Exactly solvable pieces for the spin-1/2 Heisenberg model on a planar tiling (3⁶; 3².6; 3².6.3².6.3².6), J = (1, 1/3, 1/2)

Spins 1/2 sit on an infinite planar tiling with the polygons (3⁶; 3².6; 3².6.3².6.3².6) around its vertices. Its 2D cell has five sites (A, B, C1 to C3), and C1(1,0) is C1 shifted by (1,0) cells. Each cell's twelve bonds form three symmetry classes:
class 1, J₁ = 1: B–C1, B–C2, B–C3 (making three-arm stars)
class 2, J₂ = 1/3: A–C1, A–C1(1,0), A–C2(1,0), A–C2(0,1), A–C3, A–C3(0,1) (making a connected net)
class 3, J₃ = 1/2: A–B, A–B(1,0), A–B(0,1) (making a connected net)
H = Σ J Sᵢ·Sⱼ counts each bond once, with ħ = 1. Bound the ground-state energy per site, e.

Decimal bounds are rounded outwards (lower ones down, upper ones up). Gaps and percentages come from the printed numbers.

Let cₖ be the mean of ⟨S·S⟩ over class k. The classes have 3/5, 6/5 and 3/5 bonds per site, so e = (3/5)c₁ + (2/5)c₂ + (3/10)c₃. An operator inequality on a small piece, averaged over its symmetry copies, constrains c₁, c₂ and c₃ in any state. Minimizing e under such constraints gives a lower bound. A piece's sites are numbered as listed, and a sum of spins shares its letter with its quantum number.

Single bonds allow −3/4 ≤ c₁, c₂, c₃ ≤ 1/4, so e ≥ −39/40, with the optimum c = (−3/4, −3/4, −3/4).

Stars.
(a) On the four-arm star {B, A, C1, C2, C3}, K = S₂+S₃+S₄+S₅ and T = S₁+K give S₁·K = (1/2)T(T+1) − (1/2)K(K+1) − 3/8, with minimum −3/2 at (K, T) = (2, 3/2) (next −1 at (1, 1/2), then 0 at (0, 1/2)). Its bonds 1–3, 1–4, 1–5 (class 1) and 1–2 (class 3) give 3c₁ + c₃ ≥ −3/2, which the last optimum's −3 violates.
(b) On the six-arm star {A, C1, C3, C1(1,0), C2(1,0), C2(0,1), C3(0,1)}, K = S₂+…+S₇ and T = S₁+K give S₁·K = (1/2)T(T+1) − (1/2)K(K+1) − 3/8, with minimum −2 at (K, T) = (3, 5/2) (next −3/2 at (2, 3/2), then −1 at (1, 1/2)). Its six bonds of class 2 give 6c₂ ≥ −2, which the last optimum's −9/2 violates.
(c) The six-arm star {B, A, C1, C2, C3, A(−1,0), A(0,−1)} has the levels of (b). Its bonds 1–3, 1–4, 1–5 (class 1) and 1–2, 1–6, 1–7 (class 3) give 3c₁ + 3c₃ ≥ −2, which the last optimum's −9/2 violates.
By (a), (b) and (c), e = (3/20)(3c₁ + c₃) + (1/15)(6c₂) + (1/20)(3c₁ + 3c₃) ≥ −9/40 − 2/15 − 1/10 = −11/24, now at c = (−5/12, −1/3, −1/4).

Simplices.
(d) On the triangle {A, B, C3}, T = S₁+S₂+S₃ gives S₁·S₂ + S₁·S₃ + S₂·S₃ = (1/2)T(T+1) − 9/8, with minimum −3/4 at T = 1/2 (next 3/4 at 3/2). Its bonds 2–3 (class 1), 1–3 (class 2) and 1–2 (class 3) give c₁ + c₂ + c₃ ≥ −3/4, which the last optimum's −1 violates.
The new optimum also rests on a piece of an earlier kind.
(e) On the three-arm star {B, C1, C2, C3}, K = S₂+S₃+S₄ and T = S₁+K give S₁·K = (1/2)T(T+1) − (1/2)K(K+1) − 3/8, with minimum −5/4 at (K, T) = (3/2, 1) (next −3/4 at (1/2, 0), then 1/4 at (1/2, 1)). Its three bonds of class 1 give 3c₁ ≥ −5/4, which the last optimum's −5/4 just meets.
By (e), (b) and (d), e = (1/10)(3c₁) + (1/60)(6c₂) + (3/10)(c₁ + c₂ + c₃) ≥ −1/8 − 1/30 − 9/40 = −23/60, now at c = (−5/12, −1/3, 0).

Complete multipartite pieces gain nothing, as c = (−5/12, −1/3, 0) still satisfies both inequalities kept for these pieces: 2c₁ + 2c₂ ≥ −2, from equal weights on the square {A, B, C1, C3} (opposite corners first); and 2c₂ + 2c₃ ≥ −2, from equal weights on the square {A, A(1,0), B(1,0), C1(1,0)} (opposite corners first).

Pieces with weighted inner bonds.
(f) On the 5-site piece {B, C2, A, C1, C3}, K = S₄+S₅, L = S₃+K, M = S₂+L and T = S₁+M give 3S₁·M + S₃·K = (3/2)T(T+1) − (3/2)M(M+1) + (1/2)L(L+1) − (1/2)K(K+1) − 3/2, with minimum −4 at (K, L, M, T) = (1, 1/2, 1, 1/2) and (1, 3/2, 2, 3/2) (next −3 at (0, 1/2, 1, 1/2)). Its bonds 1–2, 1–4, 1–5 (class 1), 3–4, 3–5 (class 2) and 1–3 (class 3), counted with their weights, give 9c₁ + 2c₂ + 3c₃ ≥ −4, which the last optimum's −53/12 violates.
(g) On the three-triangle windmill {B, A, C3, C1, A(−1,0), C2, A(0,−1)}, K = S₂+S₃, L = S₄+S₅, M = S₆+S₇, N = K+L+M and T = S₁+N give 2S₁·N + S₆·S₇ + S₄·S₅ + S₂·S₃ = T(T+1) − N(N+1) + (1/2)M(M+1) + (1/2)L(L+1) + (1/2)K(K+1) − 3, with minimum −13/4 at (K, L, M, N, T) = (0, 0, 1, 1, 1/2), (0, 1, 1, 2, 3/2) and (1, 1, 1, 3, 5/2) (next −9/4), up to swapping like groups of sites. Its bonds 1–3, 1–4, 1–6 (class 1), 2–3, 4–5, 6–7 (class 2) and 1–2, 1–5, 1–7 (class 3), counted with their weights, give 6c₁ + 3c₂ + 6c₃ ≥ −13/4, which the last optimum's −7/2 violates.
By (b), (f) and (g), e = (3/80)(6c₂) + (1/20)(9c₁ + 2c₂ + 3c₃) + (1/40)(6c₁ + 3c₂ + 6c₃) ≥ −3/40 − 1/5 − 13/160 = −57/160, now at c = (−53/144, −1/3, −1/144).

Trial states give upper bounds.
Point the spins in a plane, with A at 0°, B at 75°, C1 at 225°, C2 at 225°, C3 at 225° in every cell. Then c₁ = (1/4)cos 150°, c₂ = (1/4)cos 135° and c₃ = (1/4)cos 75°, so e ≤ −0.1812.
Put C1, C2 and C3 down and A and B up in every cell. Then 3 of 3, 6 of 6 and 0 of 3 bonds are antiparallel, so c = (−1/4, −1/4, 1/4) and e ≤ −7/40 = −0.175.
On each antiparallel bond of class 1, with i up and j down, now apply exp(−2iθ SˣᵢSʸⱼ), and write s = sin θ, u = cos θ. These gates commute, and a partner of spin S shortens a site's mean spin by u^(2S). Summing 2S over a site's partners gives m = 0 (A), 3 (B) and 1 (C1, C2, C3). With g = uᵐ⁻¹, a gated bond's ⟨S·S⟩ is multiplied by gᵢgⱼ + s(gᵢ + gⱼ), and any other's by u^(2S) for each partner that its ends don't share:
  c₁ = −(1/4)u² − (1/4)s − (1/4)su²
  c₂ = −(1/4)u
  c₃ = (1/4)u³
At s = 0.59, c ≈ (−0.4066, −0.2019, 0.1316) and e ≤ −0.2852.
Or isolate the two-arm star {C3(0,1), A, A(0,1)}, the three-arm star {B, C1, C2, C3} and the two-arm star {B(0,1), C1(0,1), C2(0,1)}, repeated by (1,0) and (1,−2). Rotation-averaged ground states make all other bonds vanish. On {C3(0,1), A, A(0,1)}, K = S₂+S₃ and T = S₁+K give (1/3)S₁·K = (1/6)T(T+1) − (1/6)K(K+1) − 1/8, with minimum −1/3 at (K, T) = (1, 1/2). On {B, C1, C2, C3}, the levels are those of (e). On {B(0,1), C1(0,1), C2(0,1)}, K = S₂+S₃ and T = S₁+K give S₁·K = (1/2)T(T+1) − (1/2)K(K+1) − 3/8, with minimum −1 at (K, T) = (1, 1/2). So e ≤ (−1/3 − 5/4 − 1)/10 = −31/120 < −0.2583.

Each row keeps the pieces above it, except in the last column. Gaps run from the exact fractions above to the −0.2852 of the gated state, relative to its magnitude.
pieces added | inequalities kept for these pieces (the strongest for each left side) | e ≥ | gap | e ≥ from these and single bonds
single bonds | 6 | −0.9750 | 242% | −0.9750
stars | 15 | −0.4584 | 61% | −0.4584
simplices | 1 | −0.3834 | 34% | −0.4750
complete multipartite pieces | 2 | −0.3834 | 34% | −0.7750
pieces with weighted inner bonds | 41 | −0.3563 | 25% | −0.3623
The last column also rests on:
  3c₁ + 6c₂ + 2c₃ ≥ −13/4, from weights 3 (1–2, 1–3, 1–4) and 1 (2–3, 2–4) on the braced square {C1, B, A, A(−1,0)}
  for simplices, e = (1/5)c₁ + (1/10)(−c₃) + (2/5)(c₁ + c₂ + c₃) ≥ −3/20 − 1/40 − 3/10 = −19/40
  for complete multipartite pieces, e = (1/5)c₁ + (3/10)c₃ + (1/5)(2c₁ + 2c₂) ≥ −3/20 − 9/40 − 2/5 = −31/40
  for pieces with weighted inner bonds, e = (27/590)(3c₁ + 6c₂ + 2c₃) + (5/118)(9c₁ + 2c₂ + 3c₃) + (4/295)(6c₁ + 3c₂ + 6c₃) ≥ −351/2360 − 10/59 − 13/295 = −171/472
Of the inequalities kept in all rows together, 49 aren't printed above, as no bound in the table needs them.

So −0.3563 ≤ e ≤ −0.2852. The gated state leaves slack 0.7886 in (b), 0.3316 in (f) and 0.9943 in (g). Multiplied by 3/80, 1/20 and 1/40, that is 42%, 23% and 35% of the gap of 0.0711. With e ≤ −0.2852, single bonds and the lettered inequalities force −0.417 ≤ c₁ ≤ −0.131; −0.334 ≤ c₂ ≤ −0.017; c₃ ≥ −0.244.

Varying J₂ alone needs no new inequality. The bound is then a broken line:
J₂ | optimal c | e ≥
0 to 7/48 | (−5/12, 1/4, −1/4) | −13/40 + (3/10)J₂
7/48 to 2 | (−53/144, −1/3, −1/144) | −107/480 − (2/5)J₂